A moment hierarchy for spins 3/2 on a rectified heptagonal prism

All 21 sites have spin s = 3/2. H = Σ J Sᵢ·Sⱼ over 42 bonds:
J = 1 on the path 1–2–…–21, 1–3, 1–11, 1–12, 2–9, 2–10, 3–5, 4–8, 4–9, 5–7, 6–18, 6–19, 7–21, 8–21, 10–15, 11–15, 12–14, 13–17, 13–18, 14–16, 16–20, 17–20, 19–21
It has 4.4×10¹² states and 28 site symmetries. Enclose its ground-state energy E₀.

Bounds are rounded outwards (lower ones down, upper ones up). Gaps and percentages come from the printed bounds.

Luttinger–Tisza. The matrix J has det(x − J) = (x + 2)⁷(x − 2)(x − 4)(x³ − 5x² + 6x − 1)²(x³ + x² − 2x − 1)². Its lowest eigenvalue is −2 (7-fold), so J + μ ⪰ 0 for μ = 2. Then H + ½Σ μSᵢ² is a sum of squares, and E₀ ≥ −½Σ μ s(s+1) = −½(21×2×3.75) ≥ −78.750. With s² instead, unentangled states have ⟨H⟩ ≥ −47.250.

Or split H into solvable pieces and their symmetry images, and add up the minima. S(A) sums the spins on the sites A:
  0.5 S(1,2,3)² ≥ 0.5×(1/2)×(3/2) = 0.375 [14 images]
Subtract the squares' s(s+1) terms, 21×3.75 = 78.75. So E₀ ≥ 14×0.375 − 78.75 = −73.5. Luttinger–Tisza's optimum would make 0.5 S(1,2,3)² ≈ 0.00, below its minimum.

Matrix-product states of spin 1/2 keeping 10, 30, 100 and 300 multiplets (68 s) certify E₀ ≤ −58.089, −60.077, −60.571 and −60.685. From below, minimize ⟨H⟩ over moments that obey ⟨O†O⟩ ≥ 0 for O in a growing span of operators, and two commutator conditions that any ground state meets. Quadratics are Sᵢ·Sⱼ, Sᵢ×Sⱼ and the symmetric traceless tensors SᵢᵃSⱼᵇ (also with i = j). Gaps are relative to the best trial energy, −60.685:
  the identity and the 21 spins, which is Luttinger–Tisza with the best μ (14 moments, <0.1 s): E₀ ≥ −78.750, gap 30%
  + quadratics on the 42 bonds (167 moments, 0.2 s): E₀ ≥ −66.188, gap 9.1%
  + quadratics on 112 pairs within distance 2 (629 moments, 0.9 s): E₀ ≥ −65.729, gap 8.3%
  + quadratics on all 210 pairs (906 moments, 3 s): E₀ ≥ −65.146, gap 7.4%
  + ⟨[H, Sᵢ·Sⱼ×Sₖ]⟩ = 0 (906 moments, 4 s): E₀ ≥ −65.089, gap 7.3%
  + ⟨[O†, [H, O]]⟩ ≥ 0 (906 moments, 15 s): E₀ ≥ −64.150, gap 5.7%
  + Sᵢ(Sⱼ·Sₖ) and Sᵢ·Sⱼ×Sₖ on connected sites (3770 moments, 53 s): E₀ ≥ −62.727, gap 3.4%
So −2.9870 ≤ E₀/21 ≤ −2.8897. Entanglement gains at least −47.25 + 60.685 = 13.435, and the enclosure's width, 2.042, is 15% of that.

The quadratics gain 13.604 in reaching −65.146. That bound falls to −66.778 (12% of the gain lost) without Sᵢ·Sⱼ, falls to −76.040 (80% of the gain lost) without Sᵢ×Sⱼ and falls to −65.289 (1% of the gain lost) without the tensors.

Uncertified mean ⟨Sᵢ·Sⱼ⟩ in the last relaxation (trial state in brackets), for 140 of the 210 pairs:
  distance 1: −1.52 (−1.50) on 28 pairs like 1–2, −1.43 (−1.34) on 14 pairs like 1–3
  distance 2: 0.48 (0.41) on 28 pairs like 1–4, 0.49 (0.49) on 14 pairs like 1–5, −0.40 (−0.80) on 14 pairs like 1–9, 1.54 (1.95) on 7 pairs like 1–10, 0.68 (0.68) on 7 pairs like 2–4
  distance 3: −0.16 (−0.15) on 14 pairs like 1–6
  distance 4: 0.15 (0.21) on 14 pairs like 1–19
The pieces' gap of 21% arises as the trial state's unrounded correlations give 0.5 S(1,2,3)² ≈ 1.29 against 0.375.

With ⟨H⟩ at most the trial energy, quadratics and commutators certify that in any ground state ⟨Sᵢ·Sⱼ⟩, averaged over the 14 pairs like 1–3, is in [−2.21, −0.43], out of [−3.75, 2.25]. Likewise S(S+1) ≤ 26.8, so the total spin is at most 9/2.